Casimir inequalities for a spin-1 Heisenberg strip with three sites, one triangle and one square per cell

Each cell n ∈ ℤ has spins aₙ, bₙ and cₙ of length 1 (ħ = 1), and

H = Σₙ [4 (aₙ·bₙ + bₙ·aₙ₊₁ + bₙ·bₙ₊₁) + aₙ·cₙ + cₙ·aₙ₊₁].

Bound the ground-state energy per cell, e, in exact rationals by adding angular momenta.

Bounds and percentage ranges are rounded outwards (lower ends down, upper ends up), but a fraction's decimal after ≈ is rounded to the nearest. The gap and percentages come from the printed bounds.

Averaged over n, let x = ⟨aₙ·bₙ + bₙ·aₙ₊₁⟩/2, y = ⟨aₙ·cₙ + cₙ·aₙ₊₁⟩/2 and z = ⟨bₙ·bₙ₊₁⟩, so that e = 8x + 2y + 4z. A block here is two groups of spins, with one coupling inside each and one between them. The pairs in a group of total length A add up to [A(A + 1) − Σs(s + 1)]/2, and groups of lengths A ≥ B have a scalar product in [−B(A + 1), AB]. A block's lowest level, averaged over its images under the lattice's symmetries, is a linear inequality on the means, and a linear program combines these.

Single bonds give x ≥ −2, y ≥ −2 and z ≥ −2, so e ≥ −16 − 4 − 8 = −28.

Blocks of three spins:
- (b₁ + a₂ + b₂)² ≥ 0 puts its three pairs' sum at or above (0 − 3×2)/2, so 2x + z ≥ −3 (the last optimum had −6).
- c₁·(a₁ + a₂) ≥ −1×(2 + 1), so y ≥ −3/2 (was −2).
Then e = 4(2x + z) + 2y ≥ −12 − 3 = −15. An optimal point is x = −1, y = −3/2, z = −1. Such blocks of four, five or six gain nothing in x, y and z alone.

Bring in the uncoupled p = ⟨bₙ·cₙ⟩ and q = ⟨bₙ·cₙ₊₁ + cₙ·bₙ₊₁⟩/2, which must cancel in the end:
- With b₁ + c₁ + b₂ of length 0, 1, 2 or 3, 2 a₂·(b₁ + c₁ + b₂) + b₁·c₁ + b₁·b₂ + c₁·b₂ is at least 0 − 3 = −3, −4 − 2 = −6, −6 + 0 = −6 or −8 + 3 = −5, so 4x + 2y + z + p + q ≥ −6.
- With b₁ + b₂ of length 0, 1 or 2, −c₁·(b₁ + b₂) + b₁·b₂ is at least 0 − 2 = −2, −1 − 1 = −2 or −2 + 1 = −1, so z − p − q ≥ −2.
Then e = (4x + 2y + z + p + q) + 2(2x + z) + (z − p − q) ≥ −6 − 6 − 2 = −14. An optimal point is x = −1, y = −1, z = −1, p = 0, q = 1.

All two-group blocks of up to six among seven consecutive spins (ordered a₁, b₁, c₁, a₂, …), with 13 unknowns, give e ≥ −25/2 = −12.5 from 6 inequalities, a separate certificate that is not printed. The uncoupled p and q were picked with hindsight, by trying subsets of the means in this program's certificate.

From above, take products of blocks in which two groups at full length are coupled to their least total spin. The projection theorem gives the moments, and a bond between blocks has their product. Periods of 1, 2 and 3 cells were searched.
- Single spins, repeated every cell: point a₁ up and b₁, c₁ down. Then x = −1, y = −1 and z = 1, so e ≤ −6.
- Pairs, repeated every cell: couple a₁ with b₁ to a singlet, so that ⟨a₁·b₁⟩ = −2; point c₁ up. Then x = (−2 + 0)/2 = −1, y = 0 and z = 0, so e ≤ −8.
- Up to five spins, repeated every three cells: couple a₁ + a₂ (spin 2) with b₁ + c₁ (spin 2) to a singlet, so that, for example, ⟨a₁·b₁⟩ = −3/2; couple b₂ with b₃ to a singlet, so that ⟨b₂·b₃⟩ = −2; couple c₂ + c₃ (spin 2) with a₃ to total spin 1, pointing up, so that, for example, ⟨c₂·a₃⟩ = −3/2, ⟨cᶻ₂⟩ = 3/4 and ⟨aᶻ₃⟩ = −1/2. Then x = (−2×3/2 + 4×0)/6 = −1/2, y = (−4×3/2 + 2×0)/6 = −1 and z = (2×0 − 2)/3 = −2/3, so e ≤ −26/3 ≈ −8.6667.

Numerically, locally translation-invariant density matrices on 7 spins certify e ≥ −11.470 (0.4 s for the best cluster tried), and a matrix-product state of bond dimension 32 certifies e ≤ −10.968 (2 s). The gap between the rational bounds −25/2 (from all two-group blocks) and −26/3 is 3.83, about 35% of |e| ≈ 10.968. By the numerical bounds, the rational lower bound's own error is 26 to 40% of that gap.

The matrix-product state has x = −0.804, y = −1.106, z = −0.581, p = 0.545 and q = 0.353 (uncertified). Its excess over −14 is the sum of each inequality's slack times its multiplier:

inequality | slack | multiplier | product
4x + 2y + z + p + q ≥ −6 | 0.889 | 1 | 0.889
2x + z ≥ −3 | 0.811 | 2 | 1.622
z − p − q ≥ −2 | 0.521 | 1 | 0.521

These products, from the rounded means, add up to 3.032.